Bounds on ground-state correlations in the ionic t–V model on the triangular necklace at n = 1/2

Spinless fermions move on an infinite one-dimensional lattice with sites A, B and C in each cell. Each cell's bonds, with the far end's cell offset in brackets, are of three types:
  α (in triangles): A–B, A–C, with t = 1, V = 2
  β (in triangles): B–C, with t = 1, V = 2
  γ (backbone): A–A(1), with t = 0.5, V = 1
Coordination numbers are 4 for A, and 2 for B and C.

  H = Σ_bonds [−t T_ij + V q_i q_j] + Σ_sites ε q_i,

with T_ij = c†_i c_j + h.c. and q_i = n_i − ½. Here ε = 1 on A; ε = −1 on B and C. There are n = 1/2 fermions per site, or 3/2 per cell, and e is the ground-state energy per site. What can be proved about ⟨q(A0)⟩ and ⟨q(B0) q(C0)⟩ and about other local means, in any ground state averaged over the translations and point symmetries of H? Sites are named by position, so B1 is site B of cell 1.

Bounds and proved ranges are rounded outwards (lower ends down, upper ends up). Percentages and ratios come from the printed numbers.

The state's expectation values (moments) have the given density, and obey four more kinds of constraint. Minimizing and maximizing a mean over all symmetric moments that do so is a semidefinite program, whose dual certifies the range.

Positivity: ⟨O†O⟩ ≥ 0 for every O on one bond, and for all linear combinations of the following. Operators are taken from windows: those of radius 0 to 4, counted in bonds, around the sites A0 A1 hold 2, 8, 14, 20 and 26 sites. The largest supplies c_i. That of radius 3 supplies n_i; c†_i c_j; c_i c_j; q_i c_j. Here a pair i, j is a bond. Adjoints are included. Positivity is also imposed for all O on the sites A0 B0 C0 A1 B1 C1. These involve 484 moments and give e ≥ −0.821569.

Energy: a ground state lies below every trial state. Uncorrelated sites, filled at random so as to minimize just the on-site terms, have energy −0.375. A Hartree–Fock state with about equal densities on equivalent sites gives e ≤ −0.819350. A matrix-product state of bond dimension 16 gives e ≤ −0.821097. So the moments' energy is held below −0.821097.

Stationarity: ⟨[H, O]⟩ = 0 for every number-conserving O. A search among O of low degree gave 13 independent equations with no new moments, raising the bound to −0.821553. Examples follow.
O = c†_i c_j − h.c., with i = B0, j = A0, gives after merging equivalent terms
  −2⟨q(A0)⟩ + 2⟨q(B0)⟩ − 3⟨T(A0,B0)⟩ + ⟨T(B0,C0)⟩ + ⟨T(B0,A1)⟩ − 2⟨q(A1) T(A0,B0)⟩ = 0.
From the best trial state's unrounded means these terms are about 0.62, 0.31, −1.64, 0.31, 0.04 and 0.36, which cancel to two decimals. Without stationarity, the moments found at the lowest and highest ⟨q(A0)⟩ make it 0.10 and −0.10.
O = q_k c†_i c_j − h.c., with i = B0, j = A0, k = C0, gives after merging equivalent terms
  −2⟨q(A0) q(B0)⟩ + 2⟨q(B0) q(C0)⟩ + ⟨q(A0) T(B0,C0)⟩ − 3⟨q(B0) T(A0,C0)⟩ + ⟨q(B0) T(C0,A1)⟩ − 2⟨q(B0) q(A1) T(A0,C0)⟩ = 0.
From the best trial state's unrounded means these terms are about 0.2457, −0.0060, −0.2466, −0.0059, 0.0104 and 0.0024, which cancel to four decimals.

Stability: the state is a ground state of H − μN for some chemical potential μ, so ⟨O†[H − μN, O]⟩ ≥ 0. This is imposed for linear combinations of one-site operators from the window of radius 3. Since μ is unknown, they have to conserve N. For Hermitian O it is the sum rule ⟨[O, [H, O]]⟩ ≥ 0:
  O = q(A0) gives 2⟨T(A0,B0)⟩ + ⟨T(A0,A1)⟩ ≥ 0.

The table has the proved ranges as constraints are added, and then as some are weakened again.
constraints | ⟨q(A0)⟩ | ⟨q(B0) q(C0)⟩ | seconds
single bonds and energy | −0.4677 to 0.3128 | −0.2500 to 0.2500 | <0.1
positivity and energy | −0.3229 to −0.2924 | −0.0148 to 0.0042 | 2
+ stationarity | −0.3122 to −0.3010 | −0.0112 to −0.0005 | 2
+ stability | −0.3122 to −0.3010 | −0.0112 to −0.0005 | 2
no energy ceiling | −0.3750 to 0.3287 | −0.2500 to 0.2500 | 2
no energy ceiling and no stability | −0.4247 to 0.4634 | −0.2500 to 0.2500 | 2
For ⟨q(A0)⟩, stationarity narrows the range by 63%. With no ceiling it is 63 times as wide, and there stability cuts 21% of the range. For ⟨q(B0) q(C0)⟩, stationarity narrows the range by 44%. With no ceiling it is 47 times as wide.

With all constraints, the proved ranges are these, beside uncertified values.
mean | bonds apart | proved range | best trial state | mean field
⟨q(A0)⟩ | 0 | −0.3122 to −0.3010 | −0.3108 | −0.3146
⟨q(B0)⟩ | 0 | 0.1505 to 0.1561 | 0.1554 | 0.1573
⟨T(B0,C0)⟩ | 1 | 0.308 to 0.330 | 0.311 | 0.315
⟨T(A0,A1)⟩ | 1 | 0.059 to 0.089 | 0.066 | 0.056
⟨T(A0,B0)⟩ | 1 | 0.534 to 0.546 | 0.545 | 0.545
⟨T(A0,A2)⟩ | 2 | −0.002 to 0.031 | 0.006 | 0.005
⟨T(A0,B1)⟩ | 2 | 0.028 to 0.041 | 0.037 | 0.032
⟨q(B0) q(C0)⟩ | 1 | −0.0112 to −0.0005 | −0.0030 | 0.0000
⟨q(A0) q(B0)⟩ | 1 | −0.1240 to −0.1190 | −0.1228 | −0.1237
⟨q(A0) q(A1)⟩ | 1 | 0.079 to 0.093 | 0.090 | 0.098
⟨q(A0) q(A2)⟩ | 2 | 0.087 to 0.104 | 0.097 | 0.099
⟨q(A0) q(B1)⟩ | 2 | −0.051 to −0.039 | −0.046 | −0.050

The ranges prove, for instance, ⟨q(B0)⟩ > ⟨q(A0)⟩, ⟨T(B0,C0)⟩ > ⟨T(A0,A1)⟩, ⟨T(A0,B0)⟩ > ⟨T(B0,C0)⟩ and ⟨T(A0,B0)⟩ > ⟨T(A0,A1)⟩. They exclude the mean-field value of ⟨q(A0)⟩, ⟨q(B0)⟩, ⟨T(A0,A1)⟩, ⟨q(B0) q(C0)⟩ and ⟨q(A0) q(A1)⟩. The energy itself is known to 0.10% of the 0.446097 gained over the uncorrelated sites: −0.821553 ≤ e ≤ −0.821097.